XY network of six spins with a mode that stretches one bond and shortens another

With Pauli matrices X, Y, Z, and no cut-off on the quanta, whose energy is the unit,
H = h + a†a + gV(a + a†), g = 0.5,
h = 0.5(Z₁ + Z₂ + Z₃ + Z₄ + Z₅ + Z₆) − 0.25(X₁X₂ + Y₁Y₂ + X₁X₄ + Y₁Y₄ + X₁X₆ + Y₁Y₆ + X₂X₃ + Y₂Y₃ + X₂X₅ + Y₂Y₅ + X₃X₄ + Y₃Y₄ + X₃X₆ + Y₃Y₆ + X₄X₅ + Y₄Y₅ + X₅X₆ + Y₅Y₆),
V = X₃X₆ + Y₃Y₆ − X₄X₅ − Y₄Y₅.
Enclose the lowest energy E.

Bounds, which may include a small safety margin, are rounded outwards (lower ones down, upper ones up). Gaps come from the printed numbers.

h has the lowest level −3.500. With |A|² = A†A, dropping |a + gV|² leaves h − 0.25V² ≥ −5.163, where
V² = 4 − 2(Z₃Z₆ + Z₄Z₅) − 2(X₃X₄X₅X₆ + X₃Y₄Y₅X₆ + Y₃X₄X₅Y₆ + Y₃Y₄Y₅Y₆).
The bound ignores the commutators
C = [h, V] = −0.5i(X₁Y₃Z₆ − Y₁X₃Z₆ − X₁Z₄Y₅ + Y₁Z₄X₅ + X₂Z₃Y₆ − Y₂Z₃X₆ − X₂Y₄Z₅ + Y₂X₄Z₅ − X₃Z₄Y₅ + Y₃Z₄X₅ + Z₃X₄Y₆ − Z₃Y₄X₆ − X₃Y₅Z₆ + Y₃X₅Z₆ + X₄Z₅Y₆ − Y₄Z₅X₆),
D = [V, C] = X₁X₄ + Y₁Y₄ + X₁X₆ + Y₁Y₆ + X₂X₃ + Y₂Y₃ + X₂X₅ + Y₂Y₅ + 2(X₃X₄ + Y₃Y₄ + X₅X₆ + Y₅Y₆) + 2(X₃X₄Z₅Z₆ + Y₃Y₄Z₅Z₆ + Z₃Z₄X₅X₆ + Z₃Z₄Y₅Y₆),
C†C = 4 + 0.5(X₁X₃ + Y₁Y₃ − Z₁Z₃ + X₁X₅ + Y₁Y₅ − Z₁Z₅ + X₂X₄ + Y₂Y₄ − Z₂Z₄ + X₂X₆ + Y₂Y₆ − Z₂Z₆) + 0.5(X₁X₂X₃X₆ + X₁Y₂X₃Y₆ + Y₁X₂Y₃X₆ + Y₁Y₂Y₃Y₆ + X₁X₂X₄X₅ + X₁Y₂Y₄X₅ + Y₁X₂X₄Y₅ + Y₁Y₂Y₄Y₅ + X₁X₃X₄X₆ + X₁X₃Y₄Y₆ + X₁X₃Z₄Z₆ + Y₁Y₃X₄X₆ + Y₁Y₃Y₄Y₆ + Y₁Y₃Z₄Z₆ + X₁X₄X₅X₆ + X₁Y₄X₅Y₆ + X₁Z₄X₅Z₆ + Y₁X₄Y₅X₆ + Y₁Y₄Y₅Y₆ + Y₁Z₄Y₅Z₆ + X₂X₃X₄X₅ + X₂Y₃X₄Y₅ + X₂Z₃X₄Z₅ + Y₂X₃Y₄X₅ + Y₂Y₃Y₄Y₅ + Y₂Z₃Y₄Z₅ + X₂X₃X₅X₆ + X₂Y₃Y₅X₆ + X₂Z₃Z₅X₆ + Y₂X₃X₅Y₆ + Y₂Y₃Y₅Y₆ + Y₂Z₃Z₅Y₆ − X₃Z₄X₅Z₆ − Y₃Z₄Y₅Z₆ − Z₃X₄Z₅X₆ − Z₃Y₄Z₅Y₆) − 2Z₃Z₄Z₅Z₆ − 0.5(X₁X₂Y₃Y₄Z₅Z₆ + X₁X₂Z₃Z₄Y₅Y₆ − X₁Y₂Y₃X₄Z₅Z₆ − X₁Y₂Z₃Z₄Y₅X₆ − Y₁X₂X₃Y₄Z₅Z₆ − Y₁X₂Z₃Z₄X₅Y₆ + Y₁Y₂X₃X₄Z₅Z₆ + Y₁Y₂Z₃Z₄X₅X₆).

Eigenstates have ⟨[H, Va]⟩ = ⟨(C − V)a − gV²⟩ = 0. Adding cg times this and its adjoint turns the square into |a + g(1 − c)V − gcC|², and leaves h − g²[(1 + c²)V² − c(1 − c)D + c²C†C]. Its lowest level, a lower bound on E for any c, is at least −5.160 at c = 0.01, −5.158 at 0.02, −5.157 at 0.03, −5.158 at 0.05 and −5.178 at 0.1 (near the best of eleven values tried, 30 ms in all). For c = 0.03 the operator is
h − 0.250225V² + 0.007275D − 0.000225C†C.

The adiabatic bound works with the coordinate q = (a + a†)/2 instead. The zero-point energy of an oscillator of frequency κ gives a†a ≥ (1 − κ²)q² − (1 − κ)/2, and what is left can be minimized at each q. The lowest level of h + qV is concave in q, so it lies above its chords, and its slope is at most 4 in size. At q = 0, ±0.4, …, ±2.4 it is at least −3.501, −3.761, −4.475, −5.996, −7.551, −9.122, −10.703. With κ = 0.05 the worst piece is −1.267 − 3.9275q + 0.9975q² − 0.475, at q ≈ 1.969, so E ≥ −5.608. A finer and wider grid gives −5.608 at κ = 0.05, and a coherent state at q = 2 gives E ≤ −5.121.

Ritz gives −3.759 with 1 quantum, −3.846 with 2, −4.554 with 4, −5.074 with 8 and −5.1291574 with 16. From below, E ≥ x if every 64×64 pivot Fₙ = h + n − x − (n + 1)g²VFₙ₊₁⁻¹V is positive, where a completed square shows Fₙ ≥ n/2 for large n. With that and Ritz at 29 quanta, E is in [−5.1291661, −5.1291660] (0.2 s). Relative to the shift from h's level (≈ 1.63) the gaps are 2.1% (square), 1.7% (commutator) and 29% (adiabatic).

uncertified means | h | V² | D | C†C
lowest level at c = 0 | −1.32 | 15.39 | 1.36 | 2.01
at c = 0.03 | −1.31 | 15.43 | 1.30 | 2.02
Ritz state, with ⟨a†a⟩ ≈ 3.9 | −1.25 | 15.59 | 1.03 | 2.09

As g varies, with the lower bounds on the left:
g | square | commutator (c) | adiabatic (κ) | E | coherent state
0.125 | −3.543 | −3.528 (0.25) | −3.531 (0.94) | [−3.518, −3.517] | −3.499
0.25 | −3.676 | −3.613 (0.25) | −3.626 (0.75) | [−3.573, −3.572] | −3.499
0.375 | −3.916 | −3.768 (0.25) | −3.933 (0.15) | [−3.684, −3.683] | −3.499
0.5 | −5.163 | −5.157 (0.03) | −5.608 (0.05) | [−5.130, −5.129] | −5.121
0.75 | −10.074 | −10.072 (0.02) | −10.553 (0.05) | [−10.057, −10.056] | −10.055
1 | −17.042 | −17.041 (0.01) | −17.532 (0) | [−17.032, −17.031] | −17.031